Weighted cluster bounds for the t–J model on the square lattice at n = 5/6

Spin-½ electrons move on an infinite two-dimensional lattice, and the operators c are projected so that no site is doubly occupied. The bond vectors, in the lattice basis, are (1,0), (0,1). Each site has four bonds.

  H = Σ_bonds [−t T_ij + J(S_i·S_j − (1/4) n_i n_j)],

with T_ij = Σ_σ (c†_iσ c_jσ + h.c.), n_i = n_i↑ + n_i↓ and S_i the spin at i. Here t = 1 and J = 0.5. There are n = 5/6 electrons per site, and e is the ground-state energy per site. How well do clusters of 2 to 10 sites bound e from below?

Bounds are rounded outwards (lower ones down, upper ones up), and a tiny safety margin can shift even round values. Unless stated otherwise, gaps and percentages come from the printed numbers.

Single bonds. First write H as a sum of two-site operators h.
  2 per cell: h = −T_12 + 0.5 S_1·S_2 − 0.125 n_1 n_2. With N = 0 to 2 electrons the lowest levels are 0, −1 and −0.5.
A bond holds N = 5/3 on average, and the cheapest mixture has N = 1 and 2, with weights 1/3 and 2/3, so e ≥ 2 × [1/3 × (−1) + 2/3 × (−0.5)] ≥ −1.3334.

Upper bounds come from trial states. Uncorrelated sites, filled at random, have energy −25/144. A Fermi sea with one fixed spin direction on each site in a quadrupled cell (a net spin of 0.17 per site, densities that differ by up to 0.37 on equivalent sites) gives e ≤ −0.6004. Separate strips holding 7/8 of the bonds, in matrix-product states of bond dimension 120, give e ≤ −0.7528. A gap is the distance from a lower bound to −0.7528, relative to the energy −25/144 + 0.7528 ≈ 0.5792 gained over the uncorrelated sites.

Anderson's clusters. Averaging a ground state over the lattice's symmetries keeps its energy and gives equivalent terms equal means. So if a cluster operator h has the same total coefficient, for each type of term, as one cell of H − μ Σ n_i, then e − (5/6)μ = ⟨h⟩, which is at least the lowest level λ of h over all sectors of particle number and Sᶻ. Each bound has its own best μ, and a cluster's means refer to a mixture of the lowest states of h with the right density. The table gives the lower bound on e when each total is shared equally, and when the shares are optimized. Sites are named by position, so 10 is the site at (1,0).
row | sites | shape | bonds | largest sector | equal weights | optimized | gap | seconds
(a) | 00 01 10 | path | 2 | 6 | −1.2181 | −1.2084 | 79% | <0.1
(b) | 00 01 10 11 | 4-ring | 4 | 12 | −1.0150 | −1.0150 | 45% | <0.1
(c) | 00 01 02 11 | star | 3 | 12 | −1.1216 | −1.0750 | 56% | <0.1
(d) | 00 01 02 10 11 | 4-ring, one dangling site | 5 | 30 | −1.0238 | −0.9841 | 40% | 0.1
(e) | 01 10 11 12 21 | star | 4 | 30 | −1.1083 | −1.0209 | 46% | <0.1
(f) | 00 01 02 10 11 12 | two 4-rings | 7 | 90 | −0.9783 | −0.9543 | 35% | 0.2
(g) | 01 02 10 11 12 21 | 4-ring, two dangling sites | 6 | 90 | −1.0187 | −0.9500 | 34% | 0.2
(h) | 00 01 02 10 11 12 21 | two 4-rings, one dangling site | 8 | 210 | −0.9797 | −0.9254 | 30% | 0.6
(i) | 00 01 02 10 11 12 20 21 | three 4-rings | 10 | 560 | −0.9613 | −0.9168 | 28% | 1
(j) | 01 02 10 11 12 13 21 22 | two 4-rings, two dangling sites | 9 | 560 | −0.9902 | −0.9142 | 28% | 0.9
(k) | 00 01 02 10 11 12 20 21 22 | four 4-rings | 12 | 1680 | −0.9386 | −0.9052 | 26% | 1
(l) | 01 02 03 10 11 12 13 21 22 | three 4-rings, one dangling site | 11 | 1680 | −0.9654 | −0.9059 | 26% | 6
(m) | 01 02 03 10 11 12 13 21 22 23 | four 4-rings, one dangling site | 13 | 4200 | −0.9367 | −0.8935 | 24% | 10
(n) | 01 02 10 11 12 13 20 21 22 31 | three 4-rings, two dangling sites | 12 | 4200 | −0.9735 | −0.9007 | 26% | 9
With equal weights (d), (e), (g), (h), (j), (l) and (n) each lose to some smaller cluster. Optimized, (h) with 7 sites beats every equal-weight row. At equal size, optimized (g) beats (f) and (j) beats (i) despite having fewer bonds.

Number the sites as listed, from 1. Row (a) has bonds 12 13. Its optimized weights, at μ = 2.75, round to
  h = −2(T_12 + T_13)/2 + (S_1·S_2 + S_1·S_3)/2 − 0.25(n_1 n_2 + n_1 n_3)/2 − 1.25 n_1 − 1.5(n_2 + n_3)/2.
With 0, 1, 2, … electrons the lowest levels are about 0.00, −2.44, −3.500, −3.500. The proved minimum gives e ≥ −3.5001 + 2.75 × 5/6 ≥ −1.2085. Keeping more decimals of the minimum gives −1.2084.

Row (f) has bonds 12 14 23 25 36 45 56. Its optimized weights, at μ = 1.64, round to
  h = −1.12(T_12 + T_23 + T_45 + T_56)/4 − 0.4(T_14 + T_36)/2 − 0.48 T_25 + 0.58(S_1·S_2 + S_2·S_3 + S_4·S_5 + S_5·S_6)/4 + 0.16(S_1·S_4 + S_3·S_6)/2 + 0.26 S_2·S_5 − 0.34(n_1 n_2 + n_2 n_3 + n_4 n_5 + n_5 n_6)/4 + 0.08(n_1 n_4 + n_3 n_6)/2 + 0.01 n_2 n_5 − 0.87(n_1 + n_3 + n_4 + n_6)/4 − 0.77(n_2 + n_5)/2.
The levels are about 0.00, −1.10, −1.80, −2.16, −2.321, −2.322, −2.321. The proved minimum gives e ≥ −2.3216 + 1.64 × 5/6 ≥ −0.9550. A separate certificate, not shown, has less rounded coefficients, and its own minimum over all particle numbers gives −0.9543.

Row (g) has bonds 12 14 25 34 45 46. Its optimized weights, at μ = 1.83, round to
  h = −0.73(T_12 + T_25)/2 − 0.89(T_14 + T_45)/2 − 0.38(T_34 + T_46)/2 + 0.21(S_1·S_2 + S_2·S_5)/2 + 0.48(S_1·S_4 + S_4·S_5)/2 + 0.31(S_3·S_4 + S_4·S_6)/2 − 0.22(n_1 n_2 + n_2 n_5)/2 + 0.06(n_1 n_4 + n_4 n_5)/2 − 0.09(n_3 n_4 + n_4 n_6)/2 − 0.74(n_1 + n_5)/2 − 0.27 n_2 − 0.08(n_3 + n_6)/2 − 0.74 n_4.
The levels are about 0.00, −1.34, −2.18, −2.36, −2.474, −2.476, −2.474. The proved minimum gives e ≥ −2.4757 + 1.83 × 5/6 = −0.9507. A separate certificate with less rounded coefficients gives −0.9500.

Row (k) has bonds 12 14 23 25 36 45 47 56 58 69 78 89. In its certificate, at μ = 1.42, h is the sum over rows of the coefficient times the average of the operators.
operators | equal share | mean at equal shares (uncertified) | optimized coefficient, rounded
T_ij, total −2:
  T_12, T_14, T_23, T_36, T_47, T_69, T_78, T_89 | 2/3 | 0.29 | −0.8
  T_25, T_45, T_56, T_58 | 1/3 | 0.19 | −1.2
S_i·S_j, total 1:
  S_1·S_2, S_1·S_4, S_2·S_3, S_3·S_6, S_4·S_7, S_6·S_9, S_7·S_8, S_8·S_9 | 2/3 | −0.27 | 0.19
  S_2·S_5, S_4·S_5, S_5·S_6, S_5·S_8 | 1/3 | −0.23 | 0.81
n_i n_j, total −0.25:
  n_1 n_2, n_1 n_4, n_2 n_3, n_3 n_6, n_4 n_7, n_6 n_9, n_7 n_8, n_8 n_9 | 2/3 | 0.68 | 0.15
  n_2 n_5, n_4 n_5, n_5 n_6, n_5 n_8 | 1/3 | 0.70 | −0.4
n_i, total −1.42:
  n_1, n_3, n_7, n_9 | 4/9 | 0.84 | −0.53
  n_2, n_4, n_6, n_8 | 4/9 | 0.83 | −0.72
  n_5 | 1/9 | 0.85 | −0.17
The levels are about 0.00, −0.81, −1.35, −1.61, −1.86, −1.99, −2.089, −2.084, −2.088, −2.043. The proved minimum gives e ≥ −2.0890 + 1.42 × 5/6 ≥ −0.9057. A separate certificate with less rounded coefficients gives −0.9052. Equal weights let ⟨T_12⟩ exceed ⟨T_25⟩ by 0.10, and the optimum brings both to about 0.25.

Reweighting (k) gains 0.0334, or 18% of its gap at equal weights. By the unrounded bounds of separate runs, reweighting only S_i·S_j gives 21% of that gain, only T_ij gives 12%, only n_i gives 2% and only n_i n_j gives 1%. Reweighting all but S_i·S_j gives 59%, all but T_ij gives 51%, all but n_i gives 97% and all but n_i n_j gives 98%.

The gap 0.1524 of (k) splits among the terms of H by the difference of their uncertified means:
term | coefficient per site | mean in the bound | in the best trial state | part of the gap
T_ij | −2 | 0.254 | 0.204 | 0.100
S_i·S_j | 1 | −0.227 | −0.174 | 0.053
n_i n_j | −0.25 | 0.682 | 0.686 | −0.001

Result: −0.8935 ≤ e ≤ −0.7528, a gap of 24%. The lower bound comes from row (m), by a separate certificate that is not shown. The best mean-field energy found, −0.6004, is too high by 0.1524 to 0.2931.